A quantum dot of 14 unit cubes in three layers

Layer 1:
· · · ·
· A B ·
C D E ·

Layer 2:
· · F ·
G H I ·
J K L M

Layer 3:
· · · ·
N · · ·
· · · ·

Layers are stacked along z, with x to the right and y up the page. Bound the lowest eigenvalue λ of the continuum −∇² in the union of A to N, with ψ = 0 on its surface. Where is the coarse lower bound's slack?

Bounds are rounded outwards (lower ones down, upper ones up). Gaps come from the printed bounds.

Enlarging the dot lowers λ, so the enclosing 4×3×3 box gives λ ≥ π²(1/16 + 1/9 + 1/9) ≥ 2.810. The ball of the same volume 14, with a radius just under 1.4952, lies lower too (Faber–Krahn), so λ ≥ π²/1.4952² ≥ 4.414. Along a wall-to-wall chord of length ℓ, the kinetic energy is at least π²/ℓ² per unit probability. Summed over the axis-parallel chords through a point, 1/ℓ² is 1/16 + 1/9 + 1/4 = 61/144 in L; 1/9 + 1/9 + 1/4 = 17/36 in I; 1/16 + 1/4 + 1/4 = 9/16 in J and K; 1/9 + 1/4 + 1/4 = 11/18 in D, E, G and H; 1/4 + 1/4 + 1/4 = 3/4 in A and B; 1/9 + 1/4 + 1 = 49/36 in C; and no less in F, M and N. So λ ≥ 61π²/144 ≥ 4.180.

A plane section, which costs at least its own lowest level (certified separately), can replace two of the chords. Each cube then pays for its section and for the chord normal to it.

normal | sections and their lower bounds | a cheapest cube | λ ≥
x | BEFIL 4.69; ADHK 4.93; CGJN 8.58; M 19.73 | L: 4.69 + π²/16 | 5.30
y | CDEJKLM 3.49; ABGHIN 4.66; F 19.73 | L: 3.49 + π²/9 | 4.58
z | FGHIJKLM 3.40; ABCDE 4.69; N 19.73 | G: 3.40 + π²/4 | 5.86

The inscribed 2×2×2 box ABDEHIKL gives λ ≤ 3π²/4 ≤ 7.403. A better trial state mixes the normalized ground states of three boxes, each extended by zero: u₁ on ABDEHIKL (2×2×2, level 7.403), u₂ on CDEJKL (3×1×2, level 13.44) and u₃ on GHIJKL (3×2×1, level 13.44). Where they overlap, (∫uᵢuⱼ, ∫∇uᵢ·∇uⱼ) is (0.486, 2.94) for u₁u₂ and u₁u₃; (0.360, 2.18) for u₂u₃. These are rounded to the safe side, and ψ = 10u₁ + u₂ + u₃ has ∫ψ² ≥ 122.16 and ∫|∇ψ|² ≤ 889.14, so λ ≤ 7.279.

Hersch's method gives each shared face its own number p, and adds p∫ψ² over that face to the energy on one side and −p∫ψ² on the other, which changes nothing in total. Each cube then separates into intervals with these Robin coefficients at their ends (∞ at walls), and λ is at least the lowest cube's level. The table gives each interval's two coefficients and its ground state, with rounded constants and coordinates measured within the cube, and adds up the exact levels, each rounded down.

cube | x ends: ground state | y | z | level ≥
A | (∞, 0.2): sin(1.69x) | (−0.2, ∞): sin(1.43(1−y)) | (∞, −0.4): sin(1.26z) | 2.85 + 2.05 + 1.59 = 6.49
B | (−0.2, ∞): sin(1.43(1−x)) | (0, ∞): cos(πy/2) | (∞, −0.2): sin(1.43z) | 2.05 + 2.46 + 2.05 = 6.56
C | (∞, −1.9): sinh(1.80x) | (∞, ∞): sin(πy) | (∞, −1): z | −3.24 + 9.86 = 6.62
D | (1.9, 0.2): sin(1.18x + 0.56) | (∞, 0.2): sin(1.69y) | (∞, −0.1): sin(1.50z) | 1.39 + 2.85 + 2.26 = 6.50
E | (−0.2, ∞): sin(1.43(1−x)) | (∞, 0): sin(πy/2) | (∞, −0.2): sin(1.43z) | 2.05 + 2.46 + 2.05 = 6.56
F | (∞, ∞): sin(πx) | (−3.6, ∞): sinh(3.59(1−y)) | (∞, ∞): sin(πz) | 9.86 − 12.93 + 9.86 = 6.79
G | (∞, −1.4): sinh(1.14x) | (−0.4, ∞): sin(1.26(1−y)) | (∞, 3.6): sin(2.53z) | −1.31 + 1.59 + 6.39 = 6.67
H | (1.4, 0.1): cos(1.03x − 0.94) | (−0.1, ∞): sin(1.50(1−y)) | (0.4, ∞): sin(1.79(1−z)) | 1.06 + 2.26 + 3.20 = 6.52
I | (−0.1, ∞): sin(1.50(1−x)) | (−0.1, 3.6): sin(1.17(1−y) + 0.31) | (0.2, ∞): sin(1.69(1−z)) | 2.26 + 1.37 + 2.85 = 6.48
J | (∞, −1.2): sinh(0.790x) | (∞, 0.4): sin(1.79y) | (1, ∞): sin(2.03(1−z)) | −0.63 + 3.20 + 4.11 = 6.68
K | (1.2, 0.3): cos(1.10x − 0.83) | (∞, 0.1): sin(1.63y) | (0.1, ∞): sin(1.63(1−z)) | 1.20 + 2.66 + 2.66 = 6.52
L | (−0.3, 3.6): sin(1.01(1−x) + 0.27) | (∞, 0.1): sin(1.63y) | (0.2, ∞): sin(1.69(1−z)) | 1.01 + 2.66 + 2.85 = 6.52
M | (−3.6, ∞): sinh(3.59(1−x)) | (∞, ∞): sin(πy) | (∞, ∞): sin(πz) | −12.93 + 9.86 + 9.86 = 6.79
N | (∞, ∞): sin(πx) | (∞, ∞): sin(πy) | (−3.6, ∞): sinh(3.59(1−z)) | 9.86 + 9.86 − 12.93 = 6.79

Hence λ ≥ 6.48, set by I, which beats the planes' 5.86. Subdividing tightens this. Each row below uses the optimal p on its grid for the lower bound, and Rayleigh–Ritz with piecewise triquadratic functions for the upper one. Graded parts grow as 1:3:5 from both ends.

parts per side | numbers p | functions | lower | upper | gap/upper | time
1 | 20 | 43 | 6.54 | 6.98 | 6.3% | 10 ms
2 equal | 248 | 583 | 6.65 | 6.88 | 3.3% | 50 ms
4 equal | 2336 | 5839 | 6.74 | 6.85 | 1.6% | 0.6 s
4 graded | 2336 | 5839 | 6.773 | 6.841 | 0.99% | 0.7 s
6 graded | 8280 | 21143 | 6.801 | 6.837 | 0.53% | 6.0 s

With undivided cubes, the best p makes all 14 levels equal, and their Lagrange multipliers act as probabilities. On the best trial state the 14 inequalities have a total slack of 6.837 − 6.54 ≈ 0.30. The shares, uncertified, are:

cube | multiplier | trial probability | slack
K | 16.0% | 16.2% | 9.5%
H | 15.4% | 14.5% | 20.8%
D | 14.1% | 13.8% | 16.8%
A | 11.3% | 11.4% | 5.4%
I | 10.3% | 10.9% | 12.5%
L | 9.5% | 10.9% | 11.0%
E | 8.4% | 9.7% | 0.6%
B | 8.9% | 9.6% | 1.0%
J | 2.6% | 1.4% | 6.5%
G | 1.8% | 0.8% | 9.0%
C | 1.2% | 0.6% | 3.5%
F | 0.2% | 0.1% | 1.6%
M | 0.2% | 0.1% | 1.5%
N | 0.1% | <0.1% | 0.3%